The transverse-field Ising model on a polyhedron of 6 triangles and 6 pentagons, at Γ = 2

With Pauli matrices on 14 sites, H = C − Γ Σ Xᵢ and C = Σ J ZᵢZⱼ over 24 bonds:
J = 1 on the path 1–2–…–14, 1–13, 1–14, 2–8, 3–6, 4–6, 4–14, 5–11, 7–9, 7–10, 9–13, 12–14
Bound the lowest energy E₀.

Bounds are rounded outwards (lower ones down, upper ones up), and the values g(b) are rounded down before they are summed. Errors come from the printed bounds.

C is least, −12, in 70 configurations, such as {1,3,5,8,10,12} down, which frustrates 4–6, 4–14, 6–7, 7–9, 9–13, 13–14. So −12 − 14×2 = −40 ≤ E₀ ≤ −28, the energy with every X = 1. Give each site half of its bonds' energy, of size at most ½Σ|J|. Xᵢ anticommutes with that, so E₀ ≥ −8×√(2² + 1.5²) − 6×√(2² + 2²) ≥ −36.971. That ignores frustration. Sharing out only 0.65C, and bounding the rest by C's minimum, E₀ ≥ −0.35×12 − 8×√(2² + 0.975²) − 6×√(2² + 1.3²) ≥ −36.313.

No off-diagonal element is positive, so E₀ ≥ min Hψ/ψ over configurations, for any ψ > 0 (Barta). Take ψ = r^(C/2) with r = 0.816. If flipping site i raises C by 2bᵢ, then Hψ/ψ = Σ g(bᵢ) with g(b) = −b/2 − 2×0.816ᵇ, which is at least −2.887 at b = 4, −2.587 at 3, −2.332 at 2, −2.132 at 1, −2 at 0, −1.951 at −1, −2.004 at −2, −2.181 at −3, −2.511 at −4. The worst configuration at each value of C:
C | configurations | down spins of the worst | Hψ/ψ
−12 | 70 | {1,3,5,8,10,12} | 8g(3) + 6g(0) ≥ −32.696
−10 | 300 | {1,2,4,6,9,12} | g(4) + 2g(3) + 4g(2) + 4g(1) + g(0) + 2g(−1) ≥ −31.819
−8 | 708 | {2,4,6,7,9,11} | 6g(3) + 2g(2) + 2g(0) + 2g(−1) + 2g(−2) ≥ −32.096
−6 | 1400 | {1,3,5,8,10} | 6g(3) + g(1) + 4g(0) + 2g(−2) + g(−3) ≥ −31.843
−4 | 2166 | {2,4,7,11} | 2g(4) + 2g(3) + 4g(1) + g(0) + 2g(−1) + 2g(−2) + g(−4) ≥ −31.897
−2 | 2532 | {2,4,6,9} | g(4) + 2g(3) + 2g(2) + 2g(1) + g(0) + 2g(−1) + 2g(−2) + 2g(−3) ≥ −31.261
0 | 2618 | {3,5,8,10} | 4g(3) + 2g(1) + 4g(0) + 2g(−3) + 2g(−4) ≥ −31.996
2 | 2400 | {3,5,7,8} | 2g(3) + 2g(2) + 2g(1) + 2g(0) + 2g(−1) + 2g(−3) + 2g(−4) ≥ −31.388
4 | 1698 | {2,4,11} | g(4) + 2g(3) + 2g(1) + 4g(−1) + 2g(−2) + 3g(−4) ≥ −31.67
6 | 1076 | {2,4,6} | 2g(3) + 2g(2) + g(1) + 2g(−1) + 2g(−2) + 3g(−3) + 2g(−4) ≥ −31.445
8 | 738 | {2,4,5} | g(3) + g(2) + 2g(1) + g(0) + 3g(−1) + g(−2) + 2g(−3) + 3g(−4) ≥ −30.935
10 | 408 | {2,4} | g(4) + g(3) + g(1) + 3g(−1) + 2g(−2) + 3g(−3) + 3g(−4) ≥ −31.543
12 | 162 | {2,11} | 2g(3) + 6g(−1) + 6g(−4) ≥ −31.946
14 | 60 | {3,4} | g(2) + g(1) + g(0) + 2g(−1) + g(−2) + 5g(−3) + 3g(−4) ≥ −30.808
16 | 30 | {4} | g(4) + 2g(−1) + 2g(−2) + 6g(−3) + 3g(−4) ≥ −31.416
18 | 16 | {2} | g(3) + 3g(−1) + 4g(−3) + 6g(−4) ≥ −32.23
24 | 2 | {} | 8g(−3) + 6g(−4) ≥ −32.514
So Barta's bound is E₀ ≥ −32.696.

The eigenvector certifies −30.61957 ≤ E₀ ≤ −30.61956. It has mean X ≈ 0.92, and weight ≈ 0.053 on the 70 minima of C. Optimized Barta and Rayleigh bounds, with sizes counted after symmetry, and errors from that upper end relative to the 2.61956 that it gains below −28:
  log ψ ∝ C (1 parameter): −32.673 (78%) and −30.566 (2.0%)
  a weight per bond (4 parameters): −32.271 (63%) and −30.579 (1.5%)
  + ZᵢZⱼ at distance 2 (9 parameters, 0.1 s): −30.997 (14%) and −30.6161 (0.13%)
  + all ZᵢZⱼ (14 parameters, 0.2 s): −30.894 (10%) and −30.6185 (0.040%)
  + any function of each bᵢ (18 parameters, 0.3 s): −30.718 (3.8%) and −30.6193 (<0.01%)
Minimizing ⟨H⟩ subject only to ⟨O†O⟩ ≥ 0 needs no enumeration. It gives −30.785 (6.3%; 45 moments) with O spanned by 1 and single Paulis, −30.785 (6.3%; 99 moments) with bond ZZ too and −30.6295 (0.38%; 658 moments, 1 s) with all bond strings.

The two simple lower bounds at other fields, each retuned, with wC shared out among the sites and the rest bounded by C's minimum:
Γ | w | anticommutation ≥ | r | Barta ≥ | E₀ ≤
0.25 | 0.1 | −15.06 | 0.51 | −13.77 | −13.08
1 | 0.35 | −24.16 | 0.715 | −20.93 | −18.74
3 | 1 | −48.47 | 0.8641 | −45.49 | −43.81
10 | 1 | −142.09 | 0.9529 | −141.24 | −140.57